A particle in a floor plan of ten rectangles

· A B C D ·
E F G H I J

The columns are 2, 4, 2, 3, 2 and 4 wide, and the rows, from the top, 2 and 1 high. Bound the lowest eigenvalue λ of the continuum −∇² in the lettered region, with ψ = 0 on its walls. How much does λ rise when one rectangle is removed?

Bounds, including those on each rise, are rounded outwards (lower ones down, upper ones up). Gaps and rises come from the printed bounds.

Enlarging the region lowers λ, so the enclosing 17×3 box gives λ ≥ π²(1/289 + 1/9) ≥ 1.130. Rounding it into a disc of the same area 39 also lowers it (Faber–Krahn), so λ ≥ 2.4048²π/39 ≥ 0.4658. Along a wall-to-wall chord of length ℓ, the kinetic energy is at least π²/ℓ² per unit probability. Summed over the axis-parallel chords through a point, 1/ℓ² is 1/289 + 1/9 = 298/2601 in F, G, H and I; 1/121 + 1/9 = 130/1089 in A, B, C and D; 1/289 + 1 = 290/289 in E and J. So λ ≥ 298π²/2601 ≥ 1.130.

The inscribed 11×3 rectangle ABCDFGHI gives λ ≤ 130π²/1089 ≤ 1.179.

Hersch's method gives each shared edge its own number p, and adds p∫ψ² over that edge to the energy on one side and −p∫ψ² on the other, which changes nothing in total. Each rectangle then separates into intervals with these Robin coefficients at their ends (∞ at walls), and λ is at least the lowest rectangle's level. The table gives each interval's two coefficients and its ground state, with rounded constants and coordinates measured within the rectangle, and adds up the exact levels, each rounded down.

rectangle | x ends: ground state | y ends: ground state | level ≥
A | (∞, −0.124): sin(0.292x) | (0.595, ∞): sin(1.04(2−y)) | 0.0855 + 1.0906 = 1.1761
B | (0.124, 0.04): cos(0.280x − 0.42) | (0.607, ∞): sin(1.05(2−y)) | 0.0782 + 1.0981 = 1.1763
C | (−0.04, 0.427): sin(0.282(3−x) + 0.58) | (0.605, ∞): sin(1.05(2−y)) | 0.0795 + 1.0968 = 1.1763
D | (−0.427, ∞): sin(0.326(2−x)) | (0.563, ∞): sin(1.03(2−y)) | 0.1063 + 1.0703 = 1.1766
E | (∞, −2.948): sinh(2.95x) | (∞, ∞): sin(πy) | −8.6905 + 9.8696 = 1.1791
F | (2.948, −0.141): sin(0.239x + 0.081) | (∞, −0.595): sin(1.06y) | 0.0572 + 1.1211 = 1.1783
G | (0.141, 0.041): cos(0.293x − 0.45) | (∞, −0.607): sin(1.04y) | 0.0860 + 1.0904 = 1.1764
H | (−0.041, 0.446): sin(0.286(3−x) + 0.57) | (∞, −0.605): sin(1.05y) | 0.0818 + 1.0955 = 1.1773
I | (−0.446, 2.948): sinh(0.155(2−x) + 0.053) | (∞, −0.563): sin(1.10y) | −0.0241 + 1.2021 = 1.1780
J | (−2.948, ∞): sinh(2.95(4−x)) | (∞, ∞): sin(πy) | −8.6908 + 9.8696 = 1.1788

Hence λ ≥ 1.1761, set by A. Subdividing tightens this. Each row below uses the optimal p on its grid for the lower bound, and Rayleigh–Ritz with piecewise biquadratic functions for the upper one. Graded parts grow as 1:3:5:… from both ends.

parts per side | numbers p | functions | lower | upper | gap/upper | time
1 | 12 | 25 | 1.1765 | 1.1871 | 0.89% | 20 ms
2 equal | 64 | 129 | 1.1768 | 1.1785 | 0.14% | 30 ms
4 equal | 288 | 577 | 1.17704 | 1.17748 | 0.037% | 70 ms
8 equal | 1216 | 2433 | 1.17718 | 1.17738 | 0.017% | 0.2 s
8 graded | 1216 | 2433 | 1.177276 | 1.177364 | 0.0075% | 0.3 s
16 graded | 4992 | 9985 | 1.177321 | 1.177345 | 0.0020% | 0.9 s

The certificate's 1.1761 closes 97% of the gap between the chords' 1.130 and the upper bound 1.177345.

Removing a rectangle can only raise λ. The same method encloses the new level, here for six of the rectangles, favouring the well-occupied ones, beside the (uncertified) probability that each held before. Rises are measured from [1.177321, 1.177345].

removed | probability | lower | upper | rise
A | 20% | 1.294 | 1.295 | 9.9% to 10.0%
B | 28% | 1.481 | 1.483 | 25% to 26%
C | 30% | 1.365 | 1.366 | 15% to 17%
F, which cuts off E | 4.8% | 1.273 | 1.275 | 8.1% to 8.3%
H | 7.3% | 1.332 | 1.334 | 13% to 14%
I, which cuts off J | 0.8% | 1.207 | 1.208 | 2.5% to 2.7%